Exact dimer ground states of a spin-½ chain with two dimers per cell

Each cell n ∈ ℤ has spins aₙ, bₙ, cₙ and dₙ of length ½ (ħ = 1), in that order. With Tₙ = aₙ + bₙ and Uₙ = cₙ + dₙ,

H = D + λV, D = Σₙ [0.5 Tₙ² + 0.5 Uₙ²], V = Σₙ [cₙ·Tₙ₊₁ + 2 cₙ·Tₙ].

Singlets on these dimers have energy 0. Bracket the range −λ₋ ≤ λ ≤ λ₊ in which no state is lower.

Bounds are rounded outwards (lower ones down, upper ones up), but values after ≈ are rounded to the nearest. Percentages come from the printed bounds.

If C is a spin, or a sum of spins, outside a dimer of total spin T, and has length at most ℓ, then −r T²/2 ≤ C·T ≤ ℓ T²/2, with r = 1 for ℓ = ½ and ℓ + 1 otherwise, the triplet being the worst case. H ≥ 0 as long as each dimer's term in D pays for its terms in λV.

For λ > 0, the terms of V, grouped by dimer, obey (cₙ₋₁ + cₙ)·Tₙ + cₙ·Tₙ ≥ −(2 + 1) Tₙ²/2, so λ₊ ≥ 1/3. H is also the sum of the translates of

0.375 T₁² + 0.125 T₂² + 0.5 U₁² + λ[c₁·T₂ + 2 c₁·T₁],

which on a₁…b₂ first turns negative at |λ| = 0.8750 for total spin 0, 0.6440 for 1 and 0.6429 for 2 (and no sooner for any other), so λ₊ ≥ 0.642.

Any state with ⟨λV⟩ < 0 wins once |λ| > ⟨D⟩/|⟨V⟩|. Trial states that gained little or nothing are left out. As a product state that repeats every cell, couple a₁ + b₁ (spin 1) with c₁ to total spin ½, pointing up, so that, for example, ⟨a₁·c₁⟩ = −1/2, ⟨aᶻ₁⟩ = 1/3 and ⟨cᶻ₁⟩ = −1/6; point d₁ up. Per cell this has ⟨D⟩ = 5/3 and ⟨V⟩ = −19/9, so λ₊ ≤ 15/19 ≈ 0.7895. The best state of a finite run, with singlets elsewhere, gives λ₊ ≤ 0.7808 on a₁…d₁ (total spin 1), 0.6683 on c₁…d₂ (1) and 0.6656 on c₁…d₃ (2). Matrix-product states of bond dimension χ give λ₊ ≤ 1.4364/2.1813 ≤ 0.6586 (χ = 4) and 1.4023/2.1345 ≤ 0.657 (χ = 8). Sharing each term among its copies in a cluster, equally or optimally, gives these lower bounds on λ₊:

best cluster tried of each length | equal shares | optimized | short of 0.657 by | time
c₁…c₂ | 0.451 | 0.451 | 31% | 0.01 s
a₁…b₂ | 0.4999 | 0.642 | 2.3% | 0.02 s
a₁…c₂ | 0.414 | 0.644 | 2.0% | 0.02 s
a₁…d₂ | 0.515 | 0.646 | 1.7% | 0.03 s
a₁…a₃ | 0.515 | 0.646 | 1.7% | 0.06 s
a₁…b₃ | 0.521 | 0.6508 | 0.94% | 0.1 s
a₁…c₃ | 0.4319 | 0.6516 | 0.82% | 0.7 s
a₁…d₃ | 0.586 | 0.6524 | 0.70% | 3 s

So 0.6524 ≤ λ₊ ≤ 0.657. The lower bound comes from the row a₁…d₃, and the upper from the state with χ = 8, by separate certificates that are not printed.

For λ < 0, the terms of −V, grouped by dimer, obey −(cₙ₋₁ + cₙ)·Tₙ − cₙ·Tₙ ≥ −(1 + 1/2) Tₙ²/2, so λ₋ ≥ 2/3. H is also the sum of the translates of

0.375 T₁² + 0.125 T₂² + 0.5 U₁² + λ[c₁·T₂ + 2 c₁·T₁],

which on a₁…b₂ first turns negative at |λ| = 4.0000 for total spin 0, 0.9254 for 1, 0.8864 for 2 and 1.3333 for 3, so λ₋ ≥ 0.886.

As a product state that repeats every cell, point a₁, b₁, c₁ up and d₁ down. Per cell this has ⟨D⟩ = 3/2 and ⟨V⟩ = 3/2, so λ₋ ≤ 1. Finite runs give λ₋ ≤ 0.9533 on c₁…d₃ (total spin 2). Matrix-product states give λ₋ ≤ 1.2950/1.4361 ≤ 0.9018 (χ = 4) and 1.2695/1.4115 ≤ 0.8994 (χ = 8). Clusters give these lower bounds on λ₋:

best cluster tried of each length | equal shares | optimized | short of 0.8994 by | time
c₁…c₂ | 0.808 | 0.808 | 10% | 0.02 s
a₁…b₂ | 0.7499 | 0.886 | 1.5% | 0.02 s
d₁…b₃ | 0.7499 | 0.886 | 1.5% | 0.03 s
a₁…d₂ | 0.761 | 0.8897 | 1.1% | 0.05 s
a₁…a₃ | 0.761 | 0.8897 | 1.1% | 0.08 s
a₁…b₃ | 0.747 | 0.8937 | 0.63% | 0.2 s
d₁…b₄ | 0.747 | 0.8937 | 0.63% | 0.7 s
a₁…d₃ | 0.822 | 0.8951 | 0.48% | 5 s

So 0.8951 ≤ λ₋ ≤ 0.8994. The lower bound comes from the row a₁…d₃, and the upper from the state with χ = 8, by separate certificates that are not printed.